Bounds from concavity in the extended Hubbard model of poly(2,5-pyrrolylene ketone)

An infinite chain of C5H3NO units is modelled by one π orbital on each of the sites A, B, C, D, F (carbon); E (NH); G (carbonyl oxygen). Each cell's bonds, with the far end's cell offset in brackets, are of five types:
  α: A–B, C–D, with t = 2.6
  β: F–G, with t = 2.6
  γ: B–C, with t = 2.2
  δ: D–F, F–A(1), with t = 2.2
  ζ: A–E, D–E, with t = 2.1
Coordination numbers are 3 for A, D and F, 2 for B, C and E, and 1 for G.

  H = Σ_bonds [−t T_ij + V q_i q_j] + Σ_sites [(U/2) q_i² + ε q_i],

with T_ij = Σ_σ (c†_iσ c_jσ + h.c.) and q_i = n_i − Z_i. Here V = 3 and U = 10; ε = 0, Z = 1 on A, B, C, D and F; ε = −1, Z = 2 on E; ε = −2.4, Z = 1 on G. Energies are in eV. There are n = 8/7 electrons per site, or 8 per cell, and e is the ground-state energy per site. What do energy bounds at other values of V prove about w = ⟨∂H/∂V⟩ per site, in any ground state at V = 3?

Bounds on e and w are rounded outwards (lower ones down, upper ones up). Gaps come from the printed numbers.

Here w = (2/7)⟨q_i q_j on α bonds⟩ + (1/7)⟨q_i q_j on β bonds⟩ + (1/7)⟨q_i q_j on γ bonds⟩ + (2/7)⟨q_i q_j on δ bonds⟩ + (2/7)⟨q_i q_j on ζ bonds⟩, averaged over equivalent terms. The ground state at V = 3 is a trial state at any other V, so e(V) ≤ e(3) + (V − 3)w. A lower bound at a larger V therefore limits w from below, and one at a smaller V from above.

Lower bounds come from Anderson's argument. In a symmetry-averaged state equivalent terms have equal means, so one cell of H − μ Σ q_i has the same mean as any cluster operator h with the same total coefficient for each type of term. That mean is at least the lowest level of h over all particle numbers, or the sum of these if several clusters share h. The equivalent sites are A ~ D and B ~ C. The coefficients are optimized on the sites C0 D0 F0 G0 (I) and A0 B0 C0 E0 (II), and then on A0 B0 C0 D0 E0 F0 G0 and A0 B0 C0 D0 E0 F0 A1, in 8 s a point. Sites are named by position, so B1 is site B of cell 1. Upper bounds are from matrix-product states of bond dimension up to 56. The gap between the two is given relative to the energy that the upper bound gains over uncorrelated sites, filled at random so as to minimize just the on-site terms. These have energy 0.

At V = 3, with sites numbered from 1 as listed, the coefficients on four sites, at μ = 1.01, round to
  h on I = −2.32 T_12 − 2.6 T_34 − 4.4 T_23 + 6.46 q_2² + 1.37 q_1² + 5 q_3² + 5 q_4² + 2.05 q_1 q_2 + 3 q_3 q_4 + 6 q_2 q_3 − 3.41 q_4 − 1.96 q_2 − 1.56 q_1 − 1.01 q_3.
  h on II = −2.88 T_12 − 2.2 T_23 − 4.2 T_14 + 3.54 q_1² + 7.89 q_2² + 0.74 q_3² + 5 q_4² + 3.95 q_1 q_2 + 3 q_2 q_3 + 6 q_1 q_4 − 2.01 q_4 − 0.06 q_1 − 0.43 q_2 − 0.03 q_3.
With 0, 1, 2, … electrons the lowest levels are about 36.82, 16.11, 2.31, −5.48, −8.762, −8.760, −6.82, 3.33, 20.94 on I; 55.66, 29.58, 10.22, −2.19, −6.542, −6.535, −5.05, 2.68, 18.60 on II. The proved minima give e ≥ [−8.7620 − 6.5419]/7 ≥ −2.187. A separate certificate, not shown, has less rounded coefficients, and its own minima over all particle numbers give −2.186.

At V = 6, the coefficients on four sites, at μ = 0.55, round to
  h on I = −2.06 T_12 − 2.6 T_34 − 4.4 T_23 + 5.35 q_2² + 2.05 q_1² + 5 q_3² + 5 q_4² + 4.49 q_1 q_2 + 6 q_3 q_4 + 12 q_2 q_3 − 2.95 q_4 − 0.9 q_2 − 1.68 q_1 − 0.55 q_3.
  h on II = −3.14 T_12 − 2.2 T_23 − 4.2 T_14 + 4.65 q_1² + 4.62 q_2² + 3.33 q_3² + 5 q_4² + 7.51 q_1 q_2 + 6 q_2 q_3 + 12 q_1 q_4 − 1.55 q_4 − 0.2 q_1 − 0.58 q_2 + 1.16 q_3.
The levels are about 45.97, 18.04, 0.40, −8.66, −12.125, −12.122, −8.49, 7.35, 33.81 on I; 72.83, 34.22, 5.32, −4.25, −10.414, −10.423, −5.20, 6.87, 26.49 on II. The proved minima give e ≥ [−12.1253 − 10.4227]/7 ≥ −3.222. A separate certificate with less rounded coefficients gives −3.221.

The table's other lower bounds, including all those on 7 sites, come from separate certificates that are not shown. Unless stated otherwise, what follows uses the better lower bound in each row.
V | lower bound, 4 sites | lower bound, 7 sites | upper bound | gap
0 | −1.696 | −1.439 | – | –
0.75 | −1.796 | −1.511 | – | –
1.5 | −1.908 | −1.592 | −1.479 | 7.6%
2.25 | −2.036 | −1.683 | – | –
3 | −2.186 | −1.789 | −1.659 | 7.8%
4.5 | −2.586 | −2.069 | – | –
6 | −3.221 | −2.564 | −2.419 | 6.0%
9 | −5.277 | −4.574 | – | –
12 | −7.857 | −7.435 | – | –

The chords from V = 3 are:
  to 0: w ≤ (−1.659 + 1.439)/3 ≤ −0.073
  to 0.75: w ≤ (−1.659 + 1.511)/2.25 ≤ −0.065
  to 1.5: w ≤ (−1.659 + 1.592)/1.5 ≤ −0.044
  to 2.25: w ≤ (−1.659 + 1.683)/0.75 ≤ 0.032
  to 4.5: w ≥ (−2.069 + 1.659)/1.5 ≥ −0.274
  to 6: w ≥ (−2.564 + 1.659)/3 ≥ −0.302
  to 9: w ≥ (−4.574 + 1.659)/6 ≥ −0.486
  to 12: w ≥ (−7.435 + 1.659)/9 ≥ −0.642
So −0.274 ≤ w ≤ −0.073, from V = 4.5 and 0. The trial state has −0.139 (uncertified). With four sites the range is −0.521 to 0.013. The short chord to 2.25 is not the best, and over so small a step the gap 0.13 amounts to 0.17 in w.

At V = 1.5 the best chords go to 4.5 and 0: w ≥ (−2.069 + 1.479)/3 ≥ −0.197 and w ≤ (−1.479 + 1.439)/1.5 ≤ −0.026, against −0.104 in the trial state.
At V = 6 the best chords go to 9 and 4.5: w ≥ (−4.574 + 2.419)/3 ≥ −0.719 and w ≤ (−2.419 + 2.069)/1.5 ≤ −0.233, against −0.482 in the trial state.
Thus w falls by at least 0.036 from V = 1.5 to 6. Concavity also fills in the table: e(3.75) is at least the average of −1.789 and −2.069, so at least −1.929, and at most −1.659 + 0.75 × (−0.073) ≤ −1.713 eV.